Closed-walk bounds for the Γ-matrix Kitaev model on a 1/2-depleted body-centred cubic lattice, K = (1, 1)

Spins 3/2, each with five anticommuting Hermitian matrices Γ that square to 1, sit on an infinite body-centred cubic lattice with 1/2 of its sites removed. Its 3D cell has four sites (A1, A2, B1, B2), and B2(0,1,0) is B2 shifted by (0,1,0) cells. Each cell's six bonds form two symmetry classes:
class 1, K₁ = 1: A1–B1, A1–B2(0,1,0), A2–B1(−1,0,−1), A2–B2 (making chains)
class 2, K₂ = 1: A1–A2, A1–A2(0,0,1) (making chains)
A site uses a different Γ for each of its bonds in H = Σ K ΓᵢΓⱼ. Bound the ground-state energy per site, e, without assuming a flux sector.

Bounds are rounded outwards (lower ones down, upper ones up). Gaps come from the printed bounds.

Kitaev's mapping turns H into free Majorana fermions with conserved bond signs uᵢⱼ = −uⱼᵢ = ±1. For the best signs, e = −⟨|ε|⟩/2, averaged over the eigenvalues ε of Mᵢⱼ = iKuᵢⱼ. Row sums show |ε| ≤ 4. The moments μₙ = ⟨εⁿ⟩ count closed walks, and odd loops cancel against their reverses. Let w₁, w₂, w₃, w₄, w₅, w₆ be the mean product of iu around these loops, from −1 (π flux) to 1:
w₁: A1–A2(0,0,1)–A1(0,0,1)–B2(0,1,1)–A2(0,1,1)–A1(0,1,0)–A2(0,1,0)–B2(0,1,0), two octagons a cell
w₂: A1–B1–A2(1,0,1)–A1(1,0,0)–B2(1,1,0)–A2(1,1,0)–B1(0,1,−1)–A1(0,1,−1)–A2(0,1,0)–B2(0,1,0), two decagons a cell
w₃: A1–A2(0,0,1)–A1(0,0,1)–A2(0,0,2)–A1(0,0,2)–B2(0,1,2)–A2(0,1,2)–A1(0,1,1)–A2(0,1,1)–A1(0,1,0)–A2(0,1,0)–B2(0,1,0), two dodecagons a cell
w₄: A1–B1–A2(1,0,1)–A1(1,0,0)–B2(1,1,0)–A2(1,1,0)–A1(1,1,0)–A2(1,1,1)–B1(0,1,0)–A1(0,1,0)–A2(0,1,0)–B2(0,1,0), two dodecagons a cell
w₅: A1–A2(0,0,1)–A1(0,0,1)–B1(0,0,1)–A2(1,0,2)–A1(1,0,1)–B2(1,1,1)–A2(1,1,1)–B1(0,1,0)–A1(0,1,0)–A2(0,1,0)–B2(0,1,0), two dodecagons a cell
w₆: A1–B1–A2(1,0,1)–A1(1,0,1)–A2(1,0,2)–B1(0,0,1)–A1(0,0,1)–B2(0,1,1)–A2(0,1,1)–A1(0,1,0)–A2(0,1,0)–B2(0,1,0), two dodecagons a cell
With ΣK² = 4 at A1 and 2 at B1,
  μ₂ = 3
  μ₄ = 17
  μ₆ = 114
  μ₈ = 825 + 8w₁
  μ₁₀ = 6238 + 200w₁ + 10w₂
  μ₁₂ = 48554 + 3216w₁ + 264w₂ + 12w₃ + 12w₄ + 12w₅ + 12w₆

Cauchy–Schwarz gives e ≥ −√μ₂/2 ≥ −0.8661. An even polynomial that touches t = |ε| from above at 1 and 5/2 uses more:
  1475 + 2211t² − 272t⁴ + 16t⁶ − 3430t = (t − 1)²(2t − 5)²(59 + 28t + 4t²) ≥ 0.
Averaging gives 3430⟨|ε|⟩ ≤ 5308 for any flux. So e ≥ −1327/1715 > −0.7738.

For a trial sector, take u = 1 along each bond as listed, but −1 on A1(0,1,0)–A2(0,1,0), repeated by (1,1,0), (1,−1,0) and (0,0,1). Then w₁ = −1, w₂ = 1, w₃ = 1, w₄ = −1, w₅ = −1 and w₆ = 1, and this sector has μ₄ = 17 and μ₆ = 114. Hölder's inequality gives e ≤ −√(μ₂³/μ₄)/2 ≤ −0.6301, and polynomials under |ε| of degree 8, 12, 16 and 32 give −0.7013, −0.7202, −0.7288 and −0.7370. An uncertified band sum is −0.7404.

Any even polynomial above |ε| on [0, 4] bounds e from below once every loop is given its worst flux. A linear program picks one of each degree, and Sturm's theorem checks it. The last two columns describe the uncertified optimum, and like the gap they use the loop relations.
degree | loop types | e ≥ | with loop relations | relative gap to −0.7370 | touches at t | w₁, w₂, w₃, w₄
2 | 0 | −0.8661 | −0.8661 | 18% | 1.7 | –
4 | 0 | −0.8277 | −0.8277 | 12% | 1.5, 4.0 | –
6 | 0 | −0.7723 | −0.7723 | 4.8% | 1.0, 2.6 | –
8 | 1 | −0.7684 | −0.7684 | 4.3% | 0.9, 2.6, 4.0 | −1
10 | 2 | −0.7558 | −0.7558 | 2.6% | 0.7, 1.9, 2.8 | −0.64, 1
12 | 6 | −0.7548 | −0.7543 | 2.3% | 0.7, 1.8, 2.8, 4.0 | −0.85, 1, 0.69, −0.85
14 | 14 | −0.7517 | −0.7506 | 1.8% | 0.6, 1.6, 2.5, 2.8 | −0.80, 1, 1, −0.80
16 | 35 | −0.7514 | −0.7498 | 1.7% | 0.5, 1.5, 2.4, 2.8, 4.0 | −0.86, 1, 1, −0.86
18 | 92 | −0.7504 | −0.7476 | 1.4% | 0.5, 1.3, 2.0, 2.7, 2.9 | −0.85, 1, 1, −0.85
Two loops of type 2 merge into one of type 6, whose sign is their product. That relation requires 2w₂ − w₆ ≤ 1. Without the relations, the optimum at degree 12 has w₂ = 1 and w₆ = −1, which makes the left side 3.

The best lower bound is the table's entry for degree 18 with loop relations, from a separate polynomial that isn't printed. So −0.7476 ≤ e ≤ −0.7370. The 0.0106 between the bounds is too wide for this energy argument to fix the sign of w₁, w₂ or w₃. Only w₁, w₂ and w₃ were tested in this way.